Is there a gap in a four-state chain with the moves 01 ↔ 10 and 21 ↔ 30?

Each site of an infinite chain has the states |0⟩, |1⟩, |2⟩, |3⟩, and H = Σhᵢ, where hᵢ acts on 2 consecutive sites as P₁ + P₂ + P₃, with orthogonal projectors on
P₁: 2|01⟩ + |10⟩
P₂: 2|21⟩ − 3|30⟩
P₃: |11⟩
Bound Δ, the infimum of the positive spectrum over all finite defects and domain walls between zero-energy states.

All bounds are rounded outwards (lower ones down, upper ones up). The percentage width comes from the printed bounds.

The moves conserve the counts N(1) − N(2) and N(1) + N(3). Up to period 3, the repeating patterns on which no term acts are 0, 2, 3, 02, 13, 23, 002, 022, 032, 123, 133, 223 and 233.

Upper bounds. H maps a finite defect in such patterns only to other shapes and positions of it, and any positive level among these is at least Δ (z is the Bloch phase per step, tried at ±1). A search of hundreds of defects for low levels gave these examples:
- …222 1 222… and …222 30 222… form a closed class, which stays in place. On it 13H = [[4,−6], [−6,9]]. Here there is 1 zero mode, and the next level is 1.
- …000 1 000… only hops, in steps of 1. On it 5H = 5 + 2z + 2z⁻¹. At z = −1 this is 1/5.
- …222 11 222…, …222 301 222… and …222 310 222… form a closed class, which stays in place. On it 65H = [[85,−30,0], [−30,97,26], [0,26,13]]. Here the lowest level is (65 − 2√910)/65 ≤ 0.0718091.

On 3 sites, h₁+h₂ splits the strings on which it acts into connected classes:
001 010 100: [[4,2,0], [2,5,2], [0,2,1]]/5, eigenvalues 0, 3/5, 7/5
011 101 110: [[9,2,0], [2,5,2], [0,2,6]]/5, eigenvalues 3/5, 7/5, 2
012 102 (and 7 more with this spectrum): [[4,2], [2,1]]/5, eigenvalues 0, 1
111: 2
112 (and 2 more with this spectrum): 1
201 210 300: [[52,26,0], [26,33,−30], [0,−30,45]]/65, characteristic polynomial x(65x² − 130x + 61), eigenvalues 0, (65 − 2√65)/65, (65 + 2√65)/65
211 301 310: [[85,−30,0], [−30,97,26], [0,26,13]]/65, characteristic polynomial (x − 1)(65x² − 130x + 9), eigenvalues (65 − 2√910)/65, 1, (65 + 2√910)/65

A short certificate, checked exactly, is M = 0.321{h₁,h₂} + 0.679{h₂,h₃} + {h₁,h₃} + ΣᵢΣ_P aᵢ(P) Pᵢ ≥ 0, where h = ΣP:
projector | a₁, a₂, a₃ | 1 − Σa
P₁ | 0.08, 0.347, 0.549 | 0.024
P₂ | 0.264, 0.711, 0.001 | 0.024
P₃ | 0.08, 0.319, 0.577 | 0.024
The anticommutators have total weight 1 at each distance up to 2, as in H², and farther terms commute and have products ≥ 0. So the translates of M add up to at most H² − 0.024H, and Δ ≥ 0.024.

Lower bounds. Let εₘ be the least nonzero level of m consecutive terms with open ends. Terms more than 1 apart commute, so their products are ≥ 0, and ‖h‖ ≤ 1. Squaring the block and adding its translates, as Knabe did, then gives Δ ≥ (mεₘ − 1)/(m − 1), which no length below makes positive. More flexibly, a semidefinite program makes Σᵢⱼhᵢhⱼ/(m − |i − j|) − γΣhᵢ/m + Y⊗1 − 1⊗Y ≥ 0 on the block, where Y acts on the excited states of m − 1 terms, within each class of strings that they connect. Over all translates Y cancels and only distant products are missing, so H² ≥ γH and Δ ≥ γ.
m | largest matrix | εₘ ≥ | in the class of | unknowns in Y | γ | seconds
2 | 3 | 0.0718 | 211 | 3 | fails (≈ −0.029) | 0.02
3 | 6 | 0.0718 | 0211 | 30 | 0.0683 | 0.3
4 | 10 | 0.0718 | 00211 | 208 | 0.0718090 | 1
5 | 20 | 0.0718 | 000211 | – | not run | 0.1

What mattered at m = 4. Each version of that inequality is limited by a worst block state (uncertified), whose products at distance 0, 1, … add up to about the best γ, in units of its energy. With Y = 0 it has 13, 27, 37, 23% of its energy on successive terms (averaged over degenerate states), whereas Y forces equal shares.
version | % of its energy in the leading parts of h | products by distance | γ
Y = 0 | P₂: 50, P₁: 32, P₃: 18 | 1.000, −1.238, ≈0, ≈0 | none
no products beyond distance 1 | P₂: 42, P₁: 40, P₃: 18 | 1.000, −1.014 | none
full | P₂: 50, P₁: 32, P₃: 18 | 1.0000, −0.9282, ≈0, ≈0 | 0.0718090

So 0.0718090 ≤ Δ ≤ 0.0718091, a width of under 0.001% of the upper bound.